Concavity in a coupling for hard-core bosons on a graph of six sites and ten bonds

The bonds ⟨ij⟩ are 1–2, 1–3, 1–4, 2–4, 2–5, 2–6, 3–4, 3–5, 3–6, 4–6. N bosons, at most one to a site, have H = Σ [V nᵢnⱼ − t(bᵢ†bⱼ + bⱼ†bᵢ)]. Bound the lowest eigenvalue E(V) over the whole range given, and at its midpoint the ground-state mean O of dH/dV, which is Σ nᵢnⱼ.
  (a) N = 2; t = 1 on 2–4, 3–4, 3 on 2–5, 3–5 and 2 elsewhere; −4 ≤ V ≤ 2
  (b) N = 2; t = 1 on 1–2, 1–3, 2–6, 3–6 and 2 elsewhere; 0 ≤ V ≤ 4
  (c) N = 2; t = 3 on 1–2, 1–3, 2–6, 3–6 and 2 elsewhere; 5 ≤ V ≤ 11

Bounds are rounded outwards (lower ones down, upper ones up). Percentages come from the rounded numbers as printed.

(a) No off-diagonal element is positive, so by Perron–Frobenius some ground state is nonnegative and has every symmetry. Up to the site permutations (1 6) and (2 3), the amplitudes (with their weights) are ψ₁ on 110000 (4), ψ₂ on 100100 (2), ψ₃ on 100010 (2), ψ₄ on 100001 (1), ψ₅ on 011000 (1), ψ₆ on 010100 (2), ψ₇ on 010010 (2), ψ₈ on 000110 (1). The weight w counts the configurations that share an amplitude. H is symmetric for the squared norm Σ wψ², and ⟨H⟩ = Σ wψ(Hψ)/Σ wψ². On the amplitudes, H acts as
  (Hψ)₁ = Vψ₁ − ψ₂ − 3ψ₃ − 2ψ₄ − 2ψ₅ − 2ψ₆
  (Hψ)₂ = −2ψ₁ + Vψ₂ − 2ψ₄ − 4ψ₆
  (Hψ)₃ = −6ψ₁ − 4ψ₇ − 2ψ₈
  (Hψ)₄ = −8ψ₁ − 4ψ₂
  (Hψ)₅ = −8ψ₁ − 2ψ₆ − 6ψ₇
  (Hψ)₆ = −4ψ₁ − 4ψ₂ − ψ₅ + Vψ₆ − 3ψ₈
  (Hψ)₇ = −4ψ₃ − 3ψ₅ + Vψ₇ − ψ₈
  (Hψ)₈ = −4ψ₃ − 6ψ₆ − 2ψ₇

For any positive ψ, the lowest level is a weighted average of the entry-by-entry ratios Hψ/ψ, as the overlap of ψ with that nonnegative ground state shows. So the least ratio is a lower bound (Barta). Barta's bound at the two ends:
  at V = −4, ψ = (50, 44, 40, 43, 56, 59, 39, 44) gives Hψ = (−680, −598, −544, −576, −752, −800, −528, −592) and E ≥ −68/5 = −13.6
  at V = 2, ψ = (38, 27, 47, 42, 60, 40, 35, 50) gives Hψ = (−376, −266, −468, −412, −594, −390, −348, −498) and E ≥ −9.96
A minimum of linear functions is concave, so in between E lies above the chord through these bounds: E ≥ −11.176 + 0.606V, with its left end kept and its slope rounded down.

The trial state (9, 7, 9, 9, 12, 10, 8, 10) gives
  E ≤ [−3456 − 1064 − 1908 − 900 − 1680 − 2120 − 1312 − 1120 + (324 + 98 + 200 + 128)V]/(324 + 98 + 162 + 81 + 144 + 200 + 128 + 100) = (−13560 + 750V)/1237,
so −11.782 ≤ E(−1) ≤ −11.56. The midpoint's ground state is a trial state at both ends, so E(midpoint ± s) ≤ E(midpoint) ± sO. Thus (−9.96 + 11.56)/3 ≤ O ≤ (−11.56 + 13.6)/3, or 0.533 ≤ O ≤ 0.680. Numerically (uncertified) E(−1) ≈ −11.572 and O ≈ 0.611, so the range is 24% of |O|.

(b) Now
  (Hψ)₁ = Vψ₁ − 2ψ₂ − 2ψ₃ − ψ₄ − ψ₅ − 2ψ₆
  (Hψ)₂ = −4ψ₁ + Vψ₂ − 2ψ₄ − 2ψ₆
  (Hψ)₃ = −4ψ₁ − 2ψ₇ − 2ψ₈
  (Hψ)₄ = −4ψ₁ − 4ψ₂
  (Hψ)₅ = −4ψ₁ − 4ψ₆ − 4ψ₇
  (Hψ)₆ = −4ψ₁ − 2ψ₂ − 2ψ₅ + Vψ₆ − 2ψ₈
  (Hψ)₇ = −2ψ₃ − 2ψ₅ + Vψ₇ − 2ψ₈
  (Hψ)₈ = −4ψ₃ − 4ψ₆ − 4ψ₇

Barta's bound at the two ends:
  at V = 0, ψ = (41, 39, 40, 37, 59, 54, 36, 59) gives Hψ = (−362, −346, −354, −320, −524, −478, −316, −520) and E ≥ −524/59 ≥ −8.89
  at V = 4, ψ = (23, 19, 38, 25, 47, 31, 26, 56) gives Hψ = (−156, −128, −256, −168, −320, −212, −178, −380) and E ≥ −89/13 ≥ −6.85
The chord gives E ≥ −8.89 + 0.51V.

The trial state (8, 7, 10, 8, 14, 11, 8, 15) gives
  E ≤ [−2496 − 980 − 1560 − 480 − 1512 − 2288 − 1248 − 1740 + (256 + 98 + 242 + 128)V]/(256 + 98 + 200 + 64 + 196 + 242 + 128 + 225) = (−12304 + 724V)/1409,
so −7.870 ≤ E(2) ≤ −7.7. The ends then give (−6.85 + 7.7)/2 ≤ O ≤ (−7.7 + 8.89)/2, or 0.425 ≤ O ≤ 0.595. Numerically E(2) ≈ −7.707 and O ≈ 0.511, so the range is 33% of |O|.

(c) Now
  (Hψ)₁ = Vψ₁ − 2ψ₂ − 2ψ₃ − 3ψ₄ − 3ψ₅ − 2ψ₆
  (Hψ)₂ = −4ψ₁ + Vψ₂ − 2ψ₄ − 6ψ₆
  (Hψ)₃ = −4ψ₁ − 6ψ₇ − 2ψ₈
  (Hψ)₄ = −12ψ₁ − 4ψ₂
  (Hψ)₅ = −12ψ₁ − 4ψ₆ − 4ψ₇
  (Hψ)₆ = −4ψ₁ − 6ψ₂ − 2ψ₅ + Vψ₆ − 2ψ₈
  (Hψ)₇ = −6ψ₃ − 2ψ₅ + Vψ₇ − 2ψ₈
  (Hψ)₈ = −4ψ₃ − 4ψ₆ − 4ψ₇

Barta's bound at the two ends:
  at V = 5, ψ = (28, 23, 29, 41, 51, 27, 22, 30) gives Hψ = (−294, −241, −304, −428, −532, −277, −226, −312) and E ≥ −21/2 = −10.5
  at V = 11, ψ = (23, 16, 38, 42, 55, 20, 22, 40) gives Hψ = (−186, −120, −304, −340, −444, −158, −176, −320) and E ≥ −170/21 ≥ −8.10
The chord gives E ≥ −12.5 + 0.4V.

The trial state (7, 5, 9, 11, 14, 6, 6, 9) gives
  E ≤ [−3220 − 860 − 1476 − 1144 − 1848 − 1248 − 1200 − 756 + (196 + 50 + 72 + 72)V]/(196 + 50 + 162 + 121 + 196 + 72 + 72 + 81) = (−11752 + 390V)/950,
so −9.300 ≤ E(8) ≤ −9.08. The ends then give (−8.1 + 9.08)/3 ≤ O ≤ (−9.08 + 10.5)/3, or 0.326 ≤ O ≤ 0.474. Numerically E(8) ≈ −9.094 and O ≈ 0.400, so the range is 37% of |O|.